A static Holstein distortion of the extended Hubbard model on the two-leg ladder at n = 1

Spin-½ electrons move on an infinite one-dimensional lattice with sites A and B in each cell. Each cell's bonds, with the far end's cell offset in brackets, are of two types:
  α (legs): A–A(1), B–B(1)
  β (rungs): A–B
Each site has three bonds.

  H = Σ_bonds [−t T_ij + V q_i q_j] + Σ_sites (U/2) q_i²,

with T_ij = Σ_σ (c†_iσ c_jσ + h.c.) and q_i = n_i − 1. Here t = 1, V = 1 and U = 4. There is n = 1 electron per site, and e is the ground-state energy per site. A static distortion adds u n_i to H on A, and subtracts it on B, at an elastic cost Ku² per site, with |u| ≤ 4. For which K does the minimum of Φ = e(u) + Ku² provably lie at u ≠ 0, and where?

Bounds on e, Φ and |u| are rounded outwards (lower ones down, upper ones up), and the limits on K down. Gaps come from the printed numbers.

Lower bounds come from Anderson's argument. In a symmetry-averaged state equivalent terms have equal means, so one cell of H − μ Σ q_i has the same mean as any cluster operator h with the same total coefficient for each type of term. That mean is at least the lowest level of h over all particle numbers. All sites are equivalent. At u ≠ 0 only the symmetries that keep the distortion count, so some types split. The coefficients are optimized on the sites A0 B0 A1 B1, and then on A0 B0 A1 B1 A2 B2 A3 B3, there with T_ij and S_i·S_j allowed on further pairs (S_i the spin at i), in 10 s a point. Sites are named by position, so B1 is site B of cell 1. Upper bounds are from matrix-product states of bond dimension up to 56. The gap between the two is given relative to the energy 0.807 that the undistorted trial state gains over uncorrelated sites, filled at random so as to minimize just the on-site terms. At u = 0 these have energy 0.

At u = 0, with sites numbered from 1 as listed, the coefficients on four sites round to
  h = −2(T_13 + T_24)/2 − (T_12 + T_34)/2 + 4(q_1² + q_2² + q_3² + q_4²)/4 + 2(q_1 q_3 + q_2 q_4)/2 + (q_1 q_2 + q_3 q_4)/2.
With 0, 1, 2, … electrons the lowest levels are about 7.00, 3.00, −0.33, −2.08, −3.155, −2.08, −0.33, 3.00, 7.00. The proved minimum gives e ≥ −3.1549/2 ≥ −1.578.

At u = 2, the coefficients on four sites, at μ = 0, round to
  h = −T_13 − T_24 − (T_12 + T_34)/2 + 2(q_1² + q_3²)/2 + 2(q_2² + q_4²)/2 + q_1 q_3 + q_2 q_4 + (q_1 q_2 + q_3 q_4)/2 + 2(q_1 + q_3)/2 − 2(q_2 + q_4)/2.
The levels are about 7.00, 2.38, −1.00, −2.70, −3.156, −2.70, −1.00, 2.38, 7.00. The proved minimum gives e ≥ −3.1560/2 = −1.578.

The table's other lower bounds, including all those on 8 sites, come from separate certificates that are not shown. Unless stated otherwise, what follows uses the better lower bound in each row.
u | lower bound, 4 sites | lower bound, 8 sites | upper bound | gap
0 | −1.578 | −0.901 | −0.807 | 12%
0.25 | −1.578 | −0.905 | – | –
0.5 | −1.578 | −0.916 | −0.819 | 12%
1 | −1.578 | −0.962 | −0.859 | 13%
1.5 | −1.578 | −1.044 | −0.934 | 14%
2 | −1.578 | −1.168 | −1.051 | 14%
2.5 | −1.579 | −1.333 | −1.212 | 15%
3 | −1.765 | −1.527 | −1.418 | 14%
4 | −2.222 | −2.023 | – | –

The lattice distorts if some trial state has Φ below the lower bound at u = 0:
  u = 0.5: −0.819 is too high
  u = 1: −0.859 is too high
  u = 1.5: (−0.901 + 0.934)/1.5² proves it for K < 0.014
  u = 2: (−0.901 + 1.051)/2² proves it for K < 0.037
  u = 2.5: (−0.901 + 1.212)/2.5² proves it for K < 0.049
  u = 3: (−0.901 + 1.418)/3² proves it for K < 0.057
So u ≠ 0 for every K < 0.057. The bound from four sites would prove nothing. If the trial energy at u = 0 were exact, the limit would be 0.067.

A symmetry reverses u, and e is concave in u since H is linear in it. So between grid points e lies above the chords of the lower bounds. At K = 0.046 the best trial state has Φ ≤ −1.418 + 0.046 × 3² ≤ −1.004.
range of u | slope of the chord | Φ is at least | verdict
0 to 0.25 | −0.016 | −0.903 | excluded
0.25 to 0.5 | −0.044 | −0.905 | excluded
0.5 to 1 | −0.092 | −0.916 | excluded
1 to 1.5 | −0.164 | −0.941 | excluded
1.5 to 2 | −0.248 | −0.984 | excluded
2 to 2.5 | −0.33 | −1.046 | possible
2.5 to 3 | −0.388 | −1.113 | possible
3 to 4 | −0.496 | −1.287 | possible
Solving for the crossings, and rounding outwards, leaves 2.14 ≤ |u| ≤ 4.

At K = 0.032, u = 3 gives Φ ≤ −1.130, which leaves 2.48 ≤ |u| ≤ 4. At K = 0.09, u = 0 gives Φ ≤ −0.807, which leaves |u| ≤ 2.04. At K = 0.3, u = 0 gives Φ ≤ −0.807, which leaves |u| ≤ 0.64.